The least nuclear charge that holds five bosons, one of charge −1, one of charge −2 and three of charge −3

In the continuum, bosons of unit mass, one of charge −1, one of charge −2 and three of charge −3, surround a fixed charge Z: H = Σ (pᵢ²/2 − Zqᵢ/rᵢ) + Σ qᵢqⱼ/rᵢⱼ, with qᵢ their charges' magnitudes. Bound Z*, the infimum of the Z at which the bottom E of its spectrum is an eigenvalue.

Bounds are rounded outwards (lower ones down, upper ones up). Gaps come from the printed bounds.

1. Lieb's argument. Let ψ be a normalizable ground state, and take the inner product of (H − E)ψ = 0 with rᵢψ, the weight being cut off far away if need be. The Hamiltonian without particle i is at least E, and the kinetic term is positive, as rp² + p²r > 0 by Hardy's inequality. So Σⱼ qᵢqⱼ⟨rᵢ/rᵢⱼ⟩ < Zqᵢ. Summed over any group, with rᵢ + rⱼ ≥ rᵢⱼ, this gives (Σq)² − Σq² < 2ZΣq. Taking in more and more of the particles:
Charge −3: Z > (9² − 3·9)/18 = 3
Charges −2 and −3: Z > (11² − (4 + 3·9))/22 = 45/11 ≥ 4.09
All particles: Z > (12² − (1 + 4 + 3·9))/24 = 14/3 ≥ 4.66

2. Adding the last particle. Multiply a lowest state of the others by e^(−ζr), whose normalized density has a potential nowhere above ζ. Symmetry needn't be imposed, as the lowest energy is always bosonic. The energy changes by at most ζ²/2 − (Z − 11)ζ for a charge −1, ζ²/2 − 2(Z − 10)ζ for a charge −2 and ζ²/2 − 3(Z − 9)ζ for a charge −3. For Z > 11 each can be negative, so E lies below every threshold, and is an eigenvalue by the HVZ theorem.

Result: 4.66 ≤ Z* ≤ 11. Relative to the charge that makes it neutral, 12, the gaps are 66.7% (charge −3), 57.6% (charges −2 and −3) and 52.8% (all particles).

At Z = 13, the best ζ in step 2 shows that removal costs I ≥ 2²/2 for a charge −1, 6²/2 for a charge −2 and 12²/2 for a charge −3. The Hamiltonian without particle i is then at least E + Iᵢ, and step 1 sharpens to Σ Iᵢ⟨rᵢ⟩ < ZΣq − Σ qᵢqⱼ, over pairs. That gives 2⟨r⟩₁ + 18⟨r⟩₂ + 216⟨r⟩₃ < 13·12 − 56 = 100, where the subscript is q. So the mean radii are below 50, 5.56 and 0.463.

Second case. Bosons of unit mass, two of charge −1, one of charge −2 and four of charge −3, surround a fixed charge Z: H = Σ (pᵢ²/2 − Zqᵢ/rᵢ) + Σ qᵢqⱼ/rᵢⱼ, with qᵢ their charges' magnitudes.

1. Lieb's argument.
Charge −3: Z > (12² − 4·9)/24 = 4.5
Charges −2 and −3: Z > (14² − (4 + 4·9))/28 = 39/7 ≥ 5.57
All particles: Z > (16² − (2 + 4 + 4·9))/32 = 107/16 ≥ 6.68

2. Adding the last particle. The energy changes by at most ζ²/2 − (Z − 15)ζ for a charge −1, ζ²/2 − 2(Z − 14)ζ for a charge −2 and ζ²/2 − 3(Z − 13)ζ for a charge −3. For Z > 15 each can be negative, so E lies below every threshold, and is an eigenvalue by the HVZ theorem.

Result: 6.68 ≤ Z* ≤ 15. Relative to the charge that makes it neutral, 16, the gaps are 65.6% (charge −3), 58.9% (charges −2 and −3) and 52.0% (all particles).

At Z = 17, the best ζ in step 2 shows that removal costs I ≥ 2²/2 for a charge −1, 6²/2 for a charge −2 and 12²/2 for a charge −3. That gives 4⟨r⟩₁ + 18⟨r⟩₂ + 288⟨r⟩₃ < 17·16 − 107 = 165, where the subscript is q. So the mean radii are below 41.3, 9.17 and 0.573.

Third case. Bosons of unit mass, four of charge −1, two of charge −2 and three of charge −3, surround a fixed charge Z: H = Σ (pᵢ²/2 − Zqᵢ/rᵢ) + Σ qᵢqⱼ/rᵢⱼ, with qᵢ their charges' magnitudes.

1. Lieb's argument.
Charge −3: Z > (9² − 3·9)/18 = 3
Charges −2 and −3: Z > (13² − (2·4 + 3·9))/26 = 67/13 ≥ 5.15
All particles: Z > (17² − (4 + 2·4 + 3·9))/34 = 125/17 ≥ 7.35

2. Adding the last particle. The energy changes by at most ζ²/2 − (Z − 16)ζ for a charge −1, ζ²/2 − 2(Z − 15)ζ for a charge −2 and ζ²/2 − 3(Z − 14)ζ for a charge −3. For Z > 16 each can be negative, so E lies below every threshold, and is an eigenvalue by the HVZ theorem.

Result: 7.35 ≤ Z* ≤ 16. Relative to the charge that makes it neutral, 17, the gaps are 76.5% (charge −3), 63.8% (charges −2 and −3) and 50.9% (all particles).

At Z = 18, the best ζ in step 2 shows that removal costs I ≥ 2²/2 for a charge −1, 6²/2 for a charge −2 and 12²/2 for a charge −3. That gives 8⟨r⟩₁ + 36⟨r⟩₂ + 216⟨r⟩₃ < 18·17 − 125 = 181, where the subscript is q. So the mean radii are below 22.7, 5.03 and 0.838.